Seven quantum particles joined as a network of 10 bonds: bounds from springs

Seven distinguishable particles of mass 1 move in the one-dimensional continuum at zero total momentum. They are bonded along 12, 13, 15, 17, 25, 35, 36, 37, 46, 47, and H = Σpᵢ²/2mᵢ + Σ_bonds v(r), with ħ = 1. Bound the ground-state energy E for v = ln r and v = r.

Bounds are rounded outwards (lower ones down, upper ones up), and the constants in their formulas in the safe direction. Percentages come from the printed numbers.

If the kinetic energy is at least Σap², with each p conjugate to its bond, then E is at least the sum of the lowest levels e(a) of ap² + v. The naive split divides each particle's 1/2m equally among its bonds. Any springs kr²/2 on the bonds give a split that wastes nothing: if their ground state has ⟨r²⟩ = (1/2)D on a bond, then a = kD²/2 and p = Σₗ⟨rₗ·r⟩pₗ/⟨r²⟩ (optimized Hall–Post). In the tables D, a and e are rounded down in turn, and sums count each bond of a row. For k = 1 the normal modes' z = ω² solve (z² − 8z + 14)(z⁴ − 12z³ + 49z² − 78z + 38) = 0, and are 0.864, 2.34, 2.59, 3.66, 5.14, 5.41, so Σω = ΣD ≈ 10.57.
bonds | naive a | D | a
12 | 1/8 + 1/4 = 3/8 | 1.074019 | 0.576758
13 | 1/8 + 1/8 = 1/4 | 0.930958 | 0.433341
15 | 1/8 + 1/6 = 7/24 | 0.962593 | 0.463292
17 | 1/8 + 1/6 = 7/24 | 1.021256 | 0.521481
25 | 1/4 + 1/6 = 5/12 | 1.098509 | 0.603361
35 | 1/8 + 1/6 = 7/24 | 1.014111 | 0.514210
36 | 1/8 + 1/4 = 3/8 | 1.132036 | 0.640752
37 | 1/8 + 1/6 = 7/24 | 0.990220 | 0.490267
46 | 1/4 + 1/4 = 1/2 | 1.192544 | 0.711080
47 | 1/4 + 1/6 = 5/12 | 1.157172 | 0.669523

For v = ln r, scaling gives e(a) ≥ −0.529838 + (ln a)/2. The best springs obey k ∝ 1/D, solved by iteration (0.06 s) and rounded.
bond | naive e | e at k = 1 | tuned k | D | a | e
12 | −1.0203 | −0.8051 | 0.82 | 1.17276 | 0.56390 | −0.8163
13 | −1.2230 | −0.9480 | 1 | 0.96255 | 0.46325 | −0.9146
15 | −1.1460 | −0.9146 | 0.96 | 1.00667 | 0.48642 | −0.8902
17 | −1.1460 | −0.8554 | 0.89 | 1.08181 | 0.52078 | −0.8561
25 | −0.9676 | −0.7825 | 0.8 | 1.20698 | 0.58272 | −0.7999
35 | −1.1460 | −0.8624 | 0.9 | 1.06542 | 0.51080 | −0.8658
36 | −1.0203 | −0.7524 | 0.74 | 1.30651 | 0.63157 | −0.7597
37 | −1.1460 | −0.8863 | 0.91 | 1.05644 | 0.50780 | −0.8687
46 | −0.8765 | −0.7004 | 0.67 | 1.43285 | 0.68777 | −0.7170
47 | −0.9676 | −0.7305 | 0.71 | 1.35581 | 0.65256 | −0.7433
Summing over bonds gives E ≥ −10.6593 (naive), −8.2376 (k = 1) and −8.2316 (tuned k). Parabolas α + 4.31 kr²/2 that touch v lie above it, so envelope theory gives Σα + (1/2)Σω ≤ −11.3933 + 4.8144 × √4.31, and E ≤ −1.3983. A Gaussian with variances sD has ⟨H⟩ ≤ 1.2036/s + 5 ln s − 5.6296, so E ≤ −7.7502 at s = 0.241. Write it as exp(−ρ²/4s). Any function of this hyperradius ρ sees at most −0.80240∇² + 10 ln ρ − 13.709 in 6 dimensions, the operator that reproduces those terms, so E ≤ −7.8789.
Thus −8.2316 ≤ E ≤ −7.8789. Relative to ⟨T⟩ = 5, the three splits fall short by 56%, 7.2% and 7.1%, and the envelope misses by 130%. Tuning the springs closes 2% of the gap left at k = 1.

For v = r, scaling gives e(a) ≥ 1.01879 a^(1/3). The best springs obey k ∝ 1/√D, solved by iteration (0.05 s) and rounded.
bond | naive e | e at k = 1 | tuned k | D | a | e
12 | 0.7346 | 0.84803 | 0.92 | 1.114728 | 0.571604 | 0.84550
13 | 0.6417 | 0.77095 | 1 | 0.944945 | 0.446460 | 0.77865
15 | 0.6756 | 0.78832 | 0.98 | 0.982479 | 0.472979 | 0.79377
17 | 0.6756 | 0.82003 | 0.95 | 1.046787 | 0.520487 | 0.81951
25 | 0.7609 | 0.86088 | 0.91 | 1.143530 | 0.594985 | 0.85688
35 | 0.6756 | 0.81620 | 0.95 | 1.037626 | 0.511417 | 0.81472
36 | 0.7346 | 0.87831 | 0.89 | 1.196376 | 0.636935 | 0.87656
37 | 0.6756 | 0.80333 | 0.96 | 1.017555 | 0.497000 | 0.80699
46 | 0.8086 | 0.90933 | 0.86 | 1.278338 | 0.702683 | 0.90574
47 | 0.7609 | 0.89126 | 0.88 | 1.228370 | 0.663912 | 0.88876
Summing over bonds gives E ≥ 7.1437 (naive), 8.38664 (k = 1) and 8.38708 (tuned k). Parabolas α + 1.65 kr²/2 that touch v lie above it, so envelope theory gives Σα + (1/2)Σω ≤ 3.2655 + 5.0881 × √1.65, and E ≤ 9.8013. A Gaussian with variances sD has ⟨H⟩ ≤ 1.2721/s + 8.3553 √s, so E ≤ 8.4318 at s = 0.453. Functions of its hyperradius see at most −0.84807∇² + 3.5556 ρ in 6 dimensions, so E ≤ 8.4179.
Thus 8.38708 ≤ E ≤ 8.4179. Relative to the best upper bound, the three splits fall short by 15%, 0.37% and 0.37%, and the envelope misses by 16%. Tuning the springs closes 1% of the gap left at k = 1.